Exactly solvable pieces for the spin-1/2 Heisenberg model on a bond-depleted simple cubic lattice, J = (1, 3/4, 1/2, 3/4)

Spins 1/2 sit on an infinite simple cubic lattice with 4/15 of its bonds removed. Its 3D cell has five sites (A, B1 to B4), and A(1,0,0) is A shifted by (1,0,0) cells. Each cell's eleven bonds form four symmetry classes:
class 1, J₁ = 1: A–A(1,0,0) (making chains)
class 2, J₂ = 3/4: B1–B2(0,1,0), B1–B3, B2–B4(0,−1,0), B3–B4 (making squares)
class 3, J₃ = 1/2: A–B1, A–B2, A–B3(0,0,−1), A–B4(0,−1,−1) (making four-arm stars)
class 4, J₄ = 3/4: B1–B4(0,0,−1), B2–B3 (making dimers)
H = Σ J Sᵢ·Sⱼ counts each bond once, with ħ = 1. Bound the ground-state energy per site, e.

Decimal bounds are rounded outwards (lower ones down, upper ones up). Gaps and percentages come from the printed numbers.

Let cₖ be the mean of ⟨S·S⟩ over class k. The classes have 1/5, 4/5, 4/5 and 2/5 bonds per site, so e = (1/5)c₁ + (3/5)c₂ + (2/5)c₃ + (3/10)c₄. An operator inequality on a small piece, averaged over its symmetry copies, constrains c₁, c₂, c₃ and c₄ in any state. Minimizing e under such constraints gives a lower bound. A piece's sites are numbered as listed, and a sum of spins shares its letter with its quantum number.

Single bonds allow −3/4 ≤ c₁, c₂, c₃, c₄ ≤ 1/4, so e ≥ −9/8, with the optimum c = (−3/4, −3/4, −3/4, −3/4).

Stars.
(a) On the three-arm star {B1, B3, B2(0,1,0), B4(0,0,−1)}, K = S₂+S₃+S₄ and T = S₁+K give S₁·K = (1/2)T(T+1) − (1/2)K(K+1) − 3/8, with minimum −5/4 at (K, T) = (3/2, 1) (next −3/4 at (1/2, 0), then 1/4 at (1/2, 1)). Its bonds 1–2, 1–3 (class 2) and 1–4 (class 4) give 2c₂ + c₄ ≥ −5/4, which the last optimum's −9/4 violates.
(b) On the four-arm star {A, B1, B2, A(1,0,0), A(−1,0,0)}, K = S₂+S₃+S₄+S₅ and T = S₁+K give S₁·K = (1/2)T(T+1) − (1/2)K(K+1) − 3/8, with minimum −3/2 at (K, T) = (2, 3/2) (next −1 at (1, 1/2), then 0 at (0, 1/2)). Its bonds 1–4, 1–5 (class 1) and 1–2, 1–3 (class 3) give 2c₁ + 2c₃ ≥ −3/2, which the last optimum's −3 violates.
(c) The four-arm star {B1, A, B3, B2(0,1,0), B4(0,0,−1)} has the levels of (b). Its bonds 1–3, 1–4 (class 2), 1–2 (class 3) and 1–5 (class 4) give 2c₂ + c₃ + c₄ ≥ −3/2, which the last optimum's −3 violates.
By (a), (b) and (c), e = (1/10)(2c₂ + c₄) + (1/10)(2c₁ + 2c₃) + (1/5)(2c₂ + c₃ + c₄) ≥ −1/8 − 3/20 − 3/10 = −23/40, now at c = (−1/2, −1/4, −1/4, −3/4).

Complete multipartite pieces.
(d) On the square {A, B3, B1, B2} (opposite corners first), K = S₁+S₂, L = S₃+S₄ and T = K+L give K·L = (1/2)T(T+1) − (1/2)L(L+1) − (1/2)K(K+1), with minimum −2 at (K, L, T) = (1, 1, 0) (next −1 at (1, 1, 1)). Its bonds 2–3 (class 2), 1–3, 1–4 (class 3) and 2–4 (class 4) give c₂ + 2c₃ + c₄ ≥ −2, which the last optimum's −3/2 satisfies.
They gain nothing, as c = (−1/2, −1/4, −1/4, −3/4) still satisfies both inequalities kept for these pieces. The other is 4c₂ ≥ −2, from equal weights on the square {B1, B4, B3, B2(0,1,0)} (opposite corners first).

Trial states give upper bounds.
Put B1, B2 and B4 down and A and B3 up, reversing with each step along the first, second or third axis. Then 1 of 1, 4 of 4, 4 of 4 and 2 of 2 bonds are antiparallel, so c = (−1/4, −1/4, −1/4, −1/4) and e ≤ −3/8 = −0.375.
On each antiparallel bond, with i up and j down, now apply exp(−2iθ SˣᵢSʸⱼ), and write s = sin θ, u = cos θ. These gates commute, and a partner of spin S shortens a site's mean spin by u^(2S). Summing 2S over a site's partners gives m = 6 (A) and 4 (B1, B2, B3, B4). With g = uᵐ⁻¹, a gated bond's ⟨S·S⟩ is multiplied by gᵢgⱼ + s(gᵢ + gⱼ):
  c₁ = −(1/4)u¹⁰ − (1/2)su⁵
  c₂ = −(1/4)u⁶ − (1/2)su³
  c₃ = −(1/4)u⁸ − (1/4)su³ − (1/4)su⁵
  c₄ = −(1/4)u⁶ − (1/2)su³
At s = 0.24, c ≈ (−0.28929, −0.31902, −0.30381, −0.31902) and e ≤ −0.4665.
Or isolate the bond {A, A(1,0,0)} and the squares {B1, B4, B3, B2(0,1,0)} and {B1(1,0,0), B4(1,0,0), B3(1,0,0), B2(1,1,0)}, repeated by (2,0,0), (0,1,0) and (0,0,1). Rotation-averaged ground states make all other bonds vanish. On {B1, B4, B3, B2(0,1,0)}, K = S₁+S₂, L = S₃+S₄ and T = K+L give (3/4)K·L = (3/8)T(T+1) − (3/8)L(L+1) − (3/8)K(K+1), with minimum −3/2 at (K, L, T) = (1, 1, 0). So e ≤ (−3/4 − 2 × 3/2)/10 = −3/8 = −0.375.

Each row keeps the pieces above it, except in the last column. Gaps run from the exact fractions above to the −0.4665 of the gated state, relative to its magnitude.
pieces added | inequalities kept for these pieces (the strongest for each left side) | e ≥ | gap | e ≥ from these and single bonds
single bonds | 8 | −1.1250 | 141% | −1.1250
stars | 14 | −0.5750 | 23% | −0.5750
complete multipartite pieces | 2 | −0.5750 | 23% | −0.8250
The last column also rests on:
  for complete multipartite pieces, e = (1/5)c₁ + (1/10)c₄ + (1/5)(c₂ + 2c₃ + c₄) + (1/10)(4c₂) ≥ −3/20 − 3/40 − 2/5 − 1/5 = −33/40
Of the inequalities kept in all rows together, eleven aren't printed above, as no bound in the table needs them.

So −0.5750 ≤ e ≤ −0.4665. The gated state leaves slack 0.2929 in (a), 0.3138 in (b) and 0.2391 in (c). Multiplied by 1/10, 1/10 and 1/5, that is 27%, 29% and 44% of the gap of 0.1085. With e ≤ −0.4665, single bonds and the lettered inequalities force c₂ ≤ 0.067; c₃ ≤ 0.147.

Varying J₄ alone also uses:
  2c₁ + c₃ ≥ −5/4, from equal weights on the three-arm star {A, B1, A(1,0,0), A(−1,0,0)}
  2c₂ + c₃ ≥ −5/4, from equal weights on the three-arm star {B1, A, B3, B2(0,1,0)}
The bound is then a broken line:
J₄ | optimal c | e ≥
0 to 3/4 | (−1/2, −1/2, −1/4, −1/4) | −1/2 − (1/10)J₄
3/4 to 2 | (−1/2, −1/4, −1/4, −3/4) | −7/20 − (3/10)J₄